Free energy of polydisperse hard rods on the square lattice

Each edge of the infinite square lattice is empty (0) or carries a bond (1). A vertex has Boltzmann weight 3 with no bond or two bonds in line; 2 with one bond; and is otherwise forbidden. Bound κ = lim Z^(1/N), where Z sums these weights on a rectangle of N vertices, with the outgoing edges free. The free energy per vertex is −kT ln κ.

Bounds are rounded outwards (lower ones down, upper ones up). Gaps and percentages come from the printed numbers.

Let λₙ and μₙ be the growth factors of Z per row on an open strip and on a cylinder, with rows of n vertices. Building Z column by column instead uses a matrix S that is symmetric, because the weights are mirror symmetric. Rayleigh's principle for S, with half of a strip as trial vector, gives κ^(n−m) ≥ λₙ/λₘ for even m < n, and tr Sⁿ gives κⁿ ≤ μₙ for even n (Calkin–Wilf).

Each growth factor is the top eigenvalue of a transfer matrix T, in which a row stands for the n edges that lead to the next. Rows equivalent under spatial symmetry form one class. Entry (i, j) sums the weights of all rows of class j that can follow one of class i. Rows that are forbidden, or that nothing can follow, are left out.

With no vertices a row is one free edge, so λ₀ = 2.
Strip of 1, on 0, 1: T = [10 2; 2 3], so λ₁ = (13 + √65)/2 ≈ 10.531.
Strip of 2, on 00, 01, 11: T = [50 20 4; 10 19 6; 4 12 9] has the characteristic factor x³ − 78x² + 1283x − 3806, so λ₂ ≈ 56.475.
Cylinder of 2, joined both ways round, on 00, 01, 11: T = [26 12 4; 6 13 6; 4 12 9] has the characteristic factor x³ − 48x² + 529x − 890, so μ₂ ≈ 32.619.
Strip of 3, on 000, 001, 010, 011, 101, 111: T = [250 100 50 40 12 8; 50 87 20 38 18 12; 50 40 75 60 8 12; 20 38 30 57 12 18; 12 36 8 24 27 18; 8 24 12 36 18 27] maps (52, 16, 17, 9, 6, 5) to (15922, 4842, 5163, 2833, 1804, 1571), so 1804/6 ≤ λ₃ ≤ 2833/9. Numerically, λ₃ ≈ 305.90.
Cylinder of 3, on 000, 001, 011, 111: T = [126 78 36 8; 26 63 44 12; 12 44 51 18; 8 36 54 27] maps (38, 15, 11, 10) to (6434, 2537, 1857, 1708), so 1857/11 ≤ μ₃ ≤ 1708/10. Numerically, μ₃ ≈ 169.26.
Strip of 4, on 0000, 0001, 0010, 0011, 0101, 0110, 0111, 1001, 1011, 1111: T = [1250 500 500 200 120 100 80 52 48 16; 250 427 160 174 114 40 76 78 72 24; 250 160 475 190 130 150 120 24 52 24; 100 174 190 241 96 60 114 36 78 36; 60 114 130 96 151 60 114 36 78 36; 100 80 300 120 120 225 180 16 48 36; 40 76 120 114 114 90 171 24 72 54; 52 156 48 72 72 16 48 117 108 36; 24 72 52 78 78 24 72 54 117 54; 16 48 48 72 72 36 108 36 108 81] maps (265, 82, 90, 50, 34, 54, 30, 27, 19, 17) to (441718, 136562, 149784, 82908, 56608, 89646, 50132, 45067, 31551, 28129), so 28129/17 ≤ λ₄ ≤ 50132/30. Numerically, λ₄ ≈ 1665.7.
Cylinder of 4, on 0000, 0001, 0011, 0101, 0111, 1111: T = [626 504 208 72 96 16; 126 329 204 78 124 24; 52 204 205 72 156 36; 36 156 144 97 156 36; 24 124 156 78 189 54; 16 96 144 72 216 81] maps (58, 22, 15, 12, 11, 10) to (52596, 20146, 13519, 10920, 10015, 9250), so 13519/15 ≤ μ₄ ≤ 9250/10. Numerically, μ₄ ≈ 909.22.

Each eigenvalue lies between a Rayleigh quotient and the largest ratio (Tv)ᵢ/vᵢ of a positive vector (Collatz–Wielandt), and what follows uses those enclosures unrounded, or the exact values. The table skips some odd n, takes the best m, and gives the least gap so far in ln κ over the estimated entropy, Δ ≈ 0.794 per vertex.
n | m | κ ≥ | κ ≤ | gap/Δ | time
1 | 0 | 5.2655 | – | – | <0.01 s
2 | 0 | 5.3139 | 5.7113 | 9.1% | <0.01 s
3 | 2 | 5.4165 | – | 6.7% | <0.01 s
4 | 2 | 5.4309 | 5.4913 | 1.4% | <0.01 s
5 | 4 | 5.4599 | – | 0.72% | <0.01 s
6 | 4 | 5.4636 | 5.4764 | 0.29% | <0.01 s
8 | 6 | 5.4718 | 5.4747 | 0.067% | <0.01 s
10 | 8 | 5.47379 | 5.47444 | 0.015% | <0.01 s
12 | 10 | 5.47424 | 5.47440 | 0.0037% | 0.02 s
14 | 12 | 5.474357 | 5.474393 | 0.00083% | 0.1 s
16 | 14 | 5.4743827 | 5.4743908 | 0.00019% | 0.6 s

In ln κ, the row n = 4 lies 1.0% of Δ below the best lower bound and 0.39% above the best upper one, whereas the naive λ₄^(1/4) = 6.389 lies 19% above the upper.

Altogether 1.7000795 ≤ ln κ ≤ 1.7000811. Averaging each vertex weight independently, like Pauling, gives κ ≈ 4 × 17/16 = 4.2500, whose logarithm lies 32% of Δ below the lower bound.